A wire network of seven cells at flux 1/3 per square

· 1 1 2
3 4 5 2
6 7 · ·

Equal digits mark the unit squares of one cell, and thin wires follow the cells' outlines. With f = 1/3 flux quanta per square, bound the lowest eigenvalue λ of (−i d/ds − a)², where a is the vector potential along a wire and junctions are Kirchhoff. In a superconductor, λ sets the Little–Parks shift of Tc.

Bounds are rounded outwards (lower ones down, upper ones up). Percentages come from the printed bounds.

From the picture's lower left corner, the junctions are at A(3, 3), B(1, 2), C(2, 2), D(3, 2), E(0, 1), F(1, 1), G(2, 1), H(3, 1), I(1, 0). A ring of length P whose flux is δ from an integer costs at least (2πδ/P)². Share out each wire's kinetic energy among rings:

cells enclosed | wires | P | flux | level | share | share×level ≥
1 | AB AD BC CD | 6 | 2/3 | π²/81 | 1/2 | 0.0609
2 | AD AH DH | 6 | 2/3 | π²/81 | 1/2 | 0.0609
3 | BE BF EF | 4 | 1/3 | π²/36 | 1/2 | 0.1370
5 | CD CG DH GH | 4 | 1/3 | π²/36 | 1/2 | 0.1370
6 | EF EI FI | 4 | 1/3 | π²/36 | 1/2 | 0.1370
7 | FG FI GI | 4 | 1/3 | π²/36 | 1/2 | 0.1370
1, 2, 5 | AB AH BC CG GH | 10 | 5/3 | π²/225 | 1/2 | 0.0219

No wire's shares may exceed 1 in all, and each wire collects share×level from every ring through it. The phase θ is for later.

wire | cells beside it | ℓ | θ = 2πf∫x dy | share used | cost per probability
AB | 1 | 3 | −2π/3 | 1 | 0.0609 + 0.0219 = 0.0828
AD | 1, 2 | 1 | −2π | 1 | 0.0609 + 0.0609 = 0.1218
AH | 2 | 4 | −16π/3 | 1 | 0.0609 + 0.0219 = 0.0828
BC | 1, 4 | 1 | 0 | 1 | 0.0609 + 0.0219 = 0.0828
BE | 3 | 2 | 0 | 1/2 | 0.1370
BF | 3, 4 | 1 | −2π/3 | 1/2 | 0.1370
CD | 1, 5 | 1 | 0 | 1 | 0.0609 + 0.1370 = 0.1979
CG | 4, 5 | 1 | −4π/3 | 1 | 0.1370 + 0.0219 = 0.1589
DH | 2, 5 | 1 | −2π | 1 | 0.0609 + 0.1370 = 0.1979
EF | 3, 6 | 1 | 0 | 1 | 0.1370 + 0.1370 = 0.2740
EI | 6 | 2 | 0 | 1/2 | 0.1370
FG | 4, 7 | 1 | 0 | 1/2 | 0.1370
FI | 6, 7 | 1 | −2π/3 | 1 | 0.1370 + 0.1370 = 0.2740
GH | 5 | 1 | 0 | 1 | 0.1370 + 0.0219 = 0.1589
GI | 7 | 2 | −4π/3 | 1/2 | 0.1370

The cheapest wire bounds the whole, so λ ≥ 0.0828, set by AB, AH and BC. From above, London's trial state has constant modulus. If its phase winds (1, 1, 0, 0, 0, 0, 1) times around the cells, its loop currents 2πj obey Kirchhoff's equations, with lengths as resistances and winding − flux as the source:

6j₁ − j₂ − j₄ − j₅ = 1 − 2/3
−j₁ + 6j₂ − j₅ = 1 − 2/3
4j₃ − j₄ − j₆ = −1/3
−j₁ − j₃ + 4j₄ − j₅ − j₇ = −1/3
−j₁ − j₂ − j₄ + 4j₅ = −1/3
−j₃ + 4j₆ − j₇ = −1/3
−j₄ − j₆ + 4j₇ = 1 − 1/3

Thus j ≈ (0.03175, 0.04603, −0.12976, −0.10000, −0.08889, −0.08571, 0.12024), and Σj×(right side) ≈ 0.2409. Times 4π², over the total length 23, this gives λ ≤ 0.4135. The windings (1, 1, 0, 0, 0, 1, 0) give the next-lowest value, 0.4237.

Solving on each wire gives an exact count. The levels below k² number Σ⌊kℓ/π⌋ plus the negative pivots of the Hermitian matrix with diagonal Σ cot kℓ and off-diagonals −Σexp(iθ)/sin kℓ.

Here every kℓ is below π, so only the pivots count.

k | pivots, A to I | count
0.4609 | 1.92, 4.44, 4.90, 2.27, 3.03, 5.19, 4.58, 0.063, 0.0032 | 0
0.461 | 1.92, 4.44, 4.90, 2.26, 3.03, 5.19, 4.58, 0.058, −0.193 | 1

The count gives 0.212428 ≤ λ ≤ 0.212521. The rings reach 39% of that upper bound, and London's exceeds it by 95%.

The three methods at this and other fields:

flux f | rings' bound, best shares | λ | London's bound | windings
1/16 | 0.0274 | 0.0411 to 0.0412 | 0.0418 | (0, 0, 0, 0, 0, 0, 0)
1/8 | 0.0794 | 0.147 to 0.148 | 0.167 | (0, 0, 0, 0, 0, 0, 0)
3/16 | 0.0959 | 0.213 to 0.214 | 0.256 | (1, 0, 0, 0, 0, 0, 0)
1/4 | 0.146 | 0.265 to 0.266 | 0.368 | (1, 1, 0, 0, 0, 0, 0)
1/3 | 0.0828 | 0.212428 to 0.212521 | 0.414 | (1, 1, 0, 0, 0, 0, 1)
3/8 | 0.0933 | 0.185 to 0.186 | 0.415 | (1, 1, 0, 1, 0, 0, 0)
1/2 | 0.0930 | 0.144 to 0.145 | 0.373 | (1, 1, 0, 1, 0, 1, 0)